Stretching zero-point energy of N,N-dimethylformamide

Consider the 7 bonds to hydrogen of N,N-dimethylformamide (SMILES CN(C)C=O), leaving out all other motion: 1 and 2 are C–H (1.105 Å, a = 1.96 Å⁻¹); 3 is C–H (1.097 Å, a = 1.91 Å⁻¹); 4 is C–H (1.118 Å, a = 1.98 Å⁻¹); 5 and 6 are C–H (1.105 Å, a = 1.97 Å⁻¹); 7 is C–H (1.100 Å, a = 1.93 Å⁻¹). With Δrᵢ a bond's extension and aᵢ its Morse parameter, let xᵢ = aᵢΔrᵢ ∈ ℝ, pᵢ = −i∂/∂xᵢ and yᵢ = 1 − exp(−xᵢ). Wilson's kinetic matrix and B3LYP/def2-SVP force constants, rounded and without couplings under 0.4%, give symmetric matrices g and f. In cm⁻¹, H = p·gp + y·fy, with

p·gp = 69.7(p₁² + p₂²) + 66.1p₃² + 71.1p₄² + 70.4(p₅² + p₆²) + 67.5p₇² − 3.4p₁p₂ − 3.5(p₁p₃ + p₂p₃) − 3.3(p₅p₆ + p₅p₇ + p₆p₇),
y·fy = 33700(y₁² + y₂²) + 37800y₃² + 30600y₄² + 33100(y₅² + y₆²) + 36200y₇² + 650y₁y₂ + 710y₅y₆ + 310(y₅y₇ + y₆y₇).

Bound its lowest eigenvalue E. All claims are about this model, not about experiment.

Bounds, including any figure marked "at least", are rounded outwards (lower ones down, upper ones up); within lower bounds, ε and d·η/2 are rounded up, and the bonds' energies down. The percentages below come from the printed numbers.

Uncoupled, each bond would be a Morse oscillator with energy √(gᵢᵢfᵢᵢ) − gᵢᵢ/4, in all 2·1515.1839 + 1564.1647 + 1457.2369 + 2·1508.9124 + 1546.2949 = 10615.8891. Since |2gᵢⱼpᵢpⱼ| ≤ ε(gᵢᵢpᵢ² + gⱼⱼpⱼ²) for ε = |gᵢⱼ|/√(gᵢᵢgⱼⱼ), and likewise for f, paying for the cross terms leaves the shares (0.949, 0.949, 0.948, 1, 0.952, 0.952, 0.952) of the gᵢᵢ and (0.99, 0.99, 1, 1, 0.984, 0.984, 0.99) of the fᵢᵢ. So E ≥ 2·1468.99 + 1523.37 + 1457.23 + 2·1460.7 + 1501.48 = 10341.46, and with one quantum in bond 4 the next level is at least 13149.29.

Completing a square with any vector field F(x) gives p·gp ≥ div F − F·g⁻¹F. Take F = N(y − η) for a matrix N with diagonal d, so that div F = Σdᵢ(1 − yᵢ), and put η = f⁻¹d/2. What remains is a quadratic form, and

E ≥ tr N − d·η/2 whenever f − Nᵀg⁻¹N ⪰ 0.

For N = diag(1500.6, 1500.6, 1539.9, 1475, 1501, 1501, 1532.4) that matrix has the pivots 1350, 1180, 0.372, 0.492, 1060, 898, 5.24, and E ≥ 10550.5 − 116.15. The choice N = √(gf) makes the matrix vanish. Its trace is half the sum of the harmonic frequencies 2950.0, 3015.7, 3018.6, 3072.0, 3087.4, 3142.6, 3183.9, which before their rounding is at least 10735.063. It has d = (1532.25, 1532.25, 1580.43, 1475.01, 1526.13, 1526.13, 1562.86) and η = (0.0225, 0.0225, 0.0209, 0.0241, 0.0227, 0.0227, 0.0214), whose unrounded values give d·η/2 ≤ 120.170.

From above, take the product of exp(−bᵢ(1 − mᵢ)xᵢ + bᵢyᵢ), with b = (21.99, 21.99, 23.91, 20.75, 21.68, 21.68, 23.16) and means ⟨y⟩ = m = (0.0225, 0.0225, 0.0209, 0.0241, 0.0227, 0.0227, 0.0214). Its energy is 5248.36 (kinetic) + 5248.45 (variances) + 120.09 (m·fm). Ritz's method multiplies it by polynomials in y. Each distance below is to the best opposite bound, 10614.908904 or 10614.908907, relative to the anharmonic correction 120.170.

method | bound | distance | time
N diagonal | ≥ 10434.35 | 150% | 30 ms
N on bonds that meet (19 entries) | ≥ 10614.893 | 0.013% | 30 ms
N full (49 entries) | ≥ 10614.893 | 0.013% | 10 ms
degree 0 (1 function) | ≤ 10616.9 | 1.7% | 40 ms
degree 2 (36 functions) | ≤ 10614.941 | 0.027% | 50 ms
degree 4 (330 functions) | ≤ 10614.908968 | 5.3×10⁻⁵% | 60 ms
degree 6 (1716 functions) | ≤ 10614.908907 | 2.5×10⁻⁶% | 100 ms

Temple's inequality, with the variance 0.003809 at degree 6 and the next level's bound 13149.29, gives E ≥ 10614.908904. That beats the full N. So 10614.908904 ≤ E ≤ 10614.908907 for N,N-dimethylformamide, and the uncoupled value is too high by at least 0.98.

Forcing some entries of N to zero, and maximizing its trace again, shows what the 5 kinds of pair with the largest |NᵢⱼNⱼᵢ| are worth; the loss is the fall in the lower bound. Couplings are relative to the geometric mean of the diagonal, and the correlation of the y's is the Ritz state's.

pairs | bonds | in g | in f | correlation | loss
(1,3) (2,3) | C–H, C–H | −0.026 | 0 | −0.013 | 56
(5,7) (6,7) | C–H, C–H | −0.024 | 0.004 | −0.014 | 42
(1,2) | C–H, C–H | −0.024 | 0.010 | −0.017 | 22
(5,6) | C–H, C–H | −0.023 | 0.011 | −0.017 | 19
(1,4) (2,4) | C–H, C–H | 0 | 0 | 0.000 | <0.3

For other masses, recalculate the full N, and the Ritz value at degree 6 with b and m adapted to the new g. A deuteron on bond 1 makes g₁₁ = 37.6 and 10215.583 ≤ E ≤ 10215.600. A deuteron on bond 3 makes g₃₃ = 35.61 and 10201.722 ≤ E ≤ 10201.740. A deuteron on bond 4 makes g₄₄ = 38.34 and 10231.216 ≤ E ≤ 10231.233. A deuteron on bond 5 makes g₅₅ = 37.97 and 10217.140 ≤ E ≤ 10217.158. A deuteron on bond 7 makes g₇₇ = 36.37 and 10206.574 ≤ E ≤ 10206.591. In this model deuterium therefore prefers bond 3 (C–H), by at least 4.8 cm⁻¹.

Gaps and ratios use the printed bounds unless stated. Intermediate decimals and uncertified values are each rounded from full precision. The final lower bound is from Temple's inequality.